Weighted Anderson clusters for a spin-(½, 3/2) Heisenberg strip with two sites, one triangle and one square per cell

Each cell n ∈ ℤ has spins aₙ and bₙ of lengths ½ and 3/2 (ħ = 1), and

H = Σₙ [2 (aₙ·bₙ + bₙ·aₙ₊₁) + aₙ·aₙ₊₁ + bₙ·bₙ₊₂].

Bound the ground-state energy per cell, e, by sharing each coupling among its copies in a finite cluster, equally and then optimally.

Gaps come from the printed, rounded bounds.

If the translates of K add up to H, then e is at least K's lowest level. All bounds are verified and rounded outwards. On the consecutive sites b₁, a₂, b₂, a₃, b₃ (written b₁…b₃), equal shares give

K = a₂·b₂ + a₃·b₃ + b₁·a₂ + b₂·a₃ + a₂·a₃ + b₁·b₃.

The lowest sectors of K begin at −6.47703 for total spin ½ (8 multiplets), −6.426 for 3/2 (13), −5.086 for 5/2 (12) and −2.674 for 7/2 (8). The lowest is a root of 16λ⁴ + 192λ³ + 676λ² + 656λ − 99. So e ≥ −6.478.

On a₁…b₃, equal shares give

K = (2/3) (a₁·b₁ + a₂·b₂ + a₃·b₃) + b₁·a₂ + b₂·a₃ + (1/2) (a₁·a₂ + a₂·a₃) + b₁·b₃.

The lowest sectors of K begin at −6.347 for total spin 0 (8 multiplets), −6.5072 for 1 (21), −6.219 for 2 (25) and −4.511 for 3 (20). So e ≥ −6.508.

The lowest multiplet has ⟨a₁·b₁⟩ = −1.02, ⟨a₂·b₂⟩ = −0.98 and ⟨a₃·b₃⟩ = −0.42; ⟨b₁·a₂⟩ = −0.62 and ⟨b₂·a₃⟩ = −1.07; ⟨a₁·a₂⟩ = 0.146 and ⟨a₂·a₃⟩ = 0.103. To first order, moving part of a positive coupling to a copy with a higher mean raises the level. Optimizing and rounding gives

K = 0.6 a₁·b₁ + 0.5 a₂·b₂ + 0.9 a₃·b₃ + 1.3 b₁·a₂ + 0.7 b₂·a₃ + 1.2 a₁·a₂ − 0.2 a₂·a₃ + b₁·b₃.

The lowest sectors of K begin at −5.923 for total spin 0, −6.293 for 1, −6.2972 for 2 and −4.767 for 3. So e ≥ −6.298. This cluster's −6.293 in the table below uses the shares before rounding.

Matrix-product states of bond dimension χ give e ≤ −4.962 (χ = 2), −5.245 (χ = 4), −5.369 (χ = 8), −5.410 (χ = 16), −5.431 (χ = 32) and −5.439 (χ = 48). For 6 of the 9 clusters tried, picked by their results, the table has the lower bound with equal shares, that level's total spin, and the bound with optimized shares. A gap is the distance to −5.439 as a fraction of |e| ≈ 5.439.

cluster | spins | states | equal shares | total spin | gap | optimized | gap | time
b₁…b₃ | 5 | 256 | −6.478 | ½ | 19% | −6.452 | 19% | 0.02 s
a₁…b₃ | 6 | 512 | −6.508 | 1 | 20% | −6.293 | 16% | 0.05 s
b₁…b₄ | 7 | 2048 | −6.305 | ½ | 16% | −6.212 | 14% | 0.08 s
a₁…b₄ | 8 | 4096 | −6.349 | 0 | 17% | −6.211 | 14% | 0.3 s
a₁…a₅ | 9 | 8192 | −6.396 | ½ | 18% | −6.176 | 14% | 0.3 s
b₁…b₅ | 9 | 16384 | −5.940 | 3/2 | 9.2% | −5.800 | 6.6% | 0.8 s

So −5.800 ≤ e ≤ −5.439. The lower bound comes from the row b₁…b₅, whose shares are listed below. On b₁…b₄ optimizing gains 0.093. With the rest kept equal, reweighting aₙ·bₙ and bₙ·aₙ₊₁ alone recovers over 99.9% of the unrounded gain; aₙ·aₙ₊₁ and bₙ·bₙ₊₂ alone, under 0.1%.

On b₁…b₅, the rounded shares below, listed from left to right, prove e ≥ −5.800. At the optimum, some state of the lowest level gives all copies of a term one mean. The means are uncertified.

term | copies' means at equal shares | new shares | common mean at the optimum | trial state
aₙ·bₙ | −0.73, −0.65, −0.78, −0.92 | 0.28, 1, 0.39, 0.33 | −0.784 | −0.748
bₙ·aₙ₊₁ | −0.92, −0.78, −0.65, −0.73 | 0.33, 0.39, 1, 0.28 | −0.784 | −0.748
aₙ·aₙ₊₁ | 0.003, −0.03, 0.003 | −0.05, 1.1, −0.05 | 0.022 | 0.015
bₙ·bₙ₊₂ | −2.74, −3.09, −2.74 | 0.46, 0.08, 0.46 | −2.684 | −2.461

With coupling J on aₙ·aₙ₊₁ and bₙ·bₙ₊₂, the cluster a₁…b₃ has these rounded best shares. The upper bounds use χ ≤ 16.

J | equal-share bound | shares of aₙ·bₙ | bₙ·aₙ₊₁ | aₙ·aₙ₊₁ | e ≥ | e ≤
0.25 | −4.281 | 0.2, 1, 0.8 | 1.1, 0.9 | 0.2, 0.05 | −4.072 | −3.828
0.5 | −4.967 | 0.4, 0.7, 0.9 | 1.2, 0.8 | 0.8, −0.3 | −4.757 | −4.271
1.5 | −8.166 | 0.8, 0.4, 0.8 | 1.5, 0.5 | 1.5, 0 | −7.949 | −6.666
2 | −9.947 | 1.1, 0.3, 0.6 | 1.6, 0.4 | 1.8, 0.2 | −9.640 | −7.967